Lowest energy at 6 flux quanta per cell in a hexagonal lattice with plane group p31m

A spinless charge in the infinite plane has H = (−i∇ − A)² + V, with

V = 0.6 C₁ + 0.2 C₂
C₁ = sin(2x − y) − sin(x − 2y) − sin(x + y)
C₂ = cos(3x − 2y) + cos(3x − y) + cos(2x − 3y) + cos(2x + y) + cos(x − 3y) + cos(x + 2y)

The coordinates are the phases bᵢ·r of the cell's reciprocal basis, so ∇² = ∂x² + ∂x∂y + ∂y², with energies in units of ħ²b₁²/2m. Reciprocal vectors G = (h, j) have integer entries, and |G|² = h² + hj + j². Lengths are in units of 1/b₁. The field B = curl A is uniform, and B times the cell's area is 2π × 6. Bound the bottom E₀ of the spectrum.

Bounds are rounded outwards (lower ones down, upper ones up) unless marked ≈, and the factors exp(−X/2) and √(1 − exp(−X)) below are rounded up. Percentages come from the printed numbers.

The cell's area is 4π²/√0.75, so B ≈ 0.82699, and without V the Landau levels are (2n + 1)B. Term by term V ≥ −(0.6×3 + 0.2×6) = −3, and subdividing the cell proves V ≥ v = −1.64. Hence E₀ ≥ B + v ≥ −0.814. By the diamagnetic inequality, E₀ is also at least its value with no field, which plane waves put above −0.195. To mix the two, let K = (−i∇ − A)² ≥ B and write H = 0.6K + (0.4K + V). The bracket is at least the bottom of −0.4∇² + V, which plane waves put above −0.451. So E₀ ≥ 0.6B − 0.451 ≥ 0.045, better than either.

Let P project on the lowest Landau level. It turns a wave exp(iG·r) into exp(−X/2) times a unitary, with X = |G|²/2B. These are the waves of V and V²:

wave | G² | sum of coefficients' sizes ≤ | X | exp(−X/2) ≤
C₁ | 3 | 3 | 1.814 | 0.404
C₂ | 7 | 6 | 4.23 | 0.121
C₃ = cos x + cos y + cos(x − y) | 1 | 3 | 0.6046 | 0.740
C₄ = cos(2x − y) + cos(x − 2y) + cos(x + y) | 3 | 3 | 1.814 | 0.404
C₅ = sin(3x − 2y) + sin(3x − y) − sin(2x − 3y) − sin(2x + y) − sin(x − 3y) − sin(x + 2y) | 7 | 6 | 4.23 | 0.121
C₆ = cos 3x + cos 3y + cos(3x − 3y) | 9 | 3 | 5.44 | 0.066
C₇ = cos(4x − 2y) + cos(2x − 4y) + cos(2x + 2y) | 12 | 3 | 7.26 | 0.027
C₈ = sin(4x − 3y) + sin(4x − y) − sin(3x − 4y) − sin(3x + y) − sin(x − 4y) − sin(x + 3y) | 13 | 6 | 7.86 | 0.020
C₉ = cos 4x + cos 4y + cos(4x − 4y) | 16 | 3 | 9.67 | 0.008
C₁₀ = sin(5x − 3y) + sin(5x − 2y) − sin(3x − 5y) − sin(3x + 2y) − sin(2x − 5y) − sin(2x + 3y) | 19 | 6 | 11.5 | 0.004
C₁₁ = cos(5x − 4y) + cos(5x − y) + cos(4x − 5y) + cos(4x + y) + cos(x − 5y) + cos(x + 4y) | 21 | 6 | 12.7 | 0.002
C₁₂ = cos 5x + cos 5y + cos(5x − 5y) | 25 | 3 | 15.1 | 0.001
C₁₃ = cos(6x − 3y) + cos(3x − 6y) + cos(3x + 3y) | 27 | 3 | 16.3 | 0.001
C₁₄ = cos(6x − 4y) + cos(6x − 2y) + cos(4x − 6y) + cos(4x + 2y) + cos(2x − 6y) + cos(2x + 4y) | 28 | 6 | 16.9 | 0.001

So ‖PVP‖ ≤ 1.8×0.404 + 1.2×0.121 = 0.8724. Each wave leaks out of the level with amplitude √(1 − exp(−X)), so the squared coupling to higher levels is at most (1.8×0.915 + 1.2×0.993)² ≤ 8.06. It's also at most ‖PV²P‖, and
V² = 0.66 + 0.04 C₂ + 0.04 C₃ − 0.32 C₄ − 0.12 C₅ + 0.36 C₆ − 0.14 C₇ − 0.12 C₈ + 0.04 C₉ + 0.12 C₁₀ + 0.04 C₁₁ + 0.04 C₁₂ + 0.04 C₁₃ + 0.02 C₁₄
makes that at most 0.66 + 0.24×0.121 + 0.12×0.74 + 0.96×0.404 + 0.72×0.121 + 1.08×0.066 + 0.42×0.027 + 0.72×0.02 + 0.12×0.008 + 0.72×0.004 + 0.24×0.002 + 0.12×0.001 + 0.12×0.001 + 0.12×0.001 ≤ 1.36. The two blocks of H are at least B − 0.8724 ≥ −0.0455 and 3B + v ≥ 0.8409. The 2×2 matrix with that diagonal and squared coupling 1.36 gives E₀ ≥ −0.850, which is no improvement. From above, the level's Gaussian state damps each wave by exp(−X). Centred at (0, 2/3)π, where C₁ ≈ −2.60 and C₂ ≈ 0, it gives E₀ ≤ 0.573.

The unitaries for (1, 0) and (0, 1) commute up to exp(±2πi × 1/6), so they reduce to 6×6 clock and shift matrices, times phases exp(iθ₁) and exp(iθ₂). Now let P keep N levels. At each θ, Ritz's method gives an upper bound. Any E < (2N + 1)B + v is a lower one if no eigenvalue falls below it on subtracting [PV²P − (PVP)²]/[(2N + 1)B + v − E] (Schur). The best state's energy is stationary in θ, so a grid of half-spacing δ misses it by at most ½Σ|V(G)|(|h| + |j|)²δ² ≈ 16.6δ², an allowance that the lower bounds include.

N | (2N + 1)B + v | E₀ ≥ | E₀ ≤ | width/(B − E₀) | allowance for θ | time
1 | 0.84 | −0.164 | 0.455 | 120% | 0.014 | 0.1 s
2 | 2.49 | 0.196 | 0.369 | 33% | 0.0016 | 1.1 s
4 | 5.80 | 0.298 | 0.321 | 4.4% | 0.0016 | 2.6 s
8 | 12.42 | 0.3073 | 0.3102 | 0.56% | 0.0016 | 4.8 s
14 | 22.34 | 0.3076 | 0.3092 | 0.31% | 0.0016 | 13 s

So 0.3076 ≤ E₀ ≤ 0.3092, and the lattice lowers the energy by between 0.5177 and 0.5194. The table's percentages take B − E₀ as 0.5177. The lowest level's upper bound alone finds 72% of the proved 0.5177. At other fields:

flux quanta | B | E₀ | B − E₀
0 | 0 | [−0.195, −0.194] | [0.194, 0.195]
3 | 0.4135 | [0.022, 0.024] | [0.389, 0.392]
6 | 0.82699 | [0.3076, 0.3092] | [0.5177, 0.5194]
12 | 1.65399 | [0.884, 0.885] | [0.768, 0.770]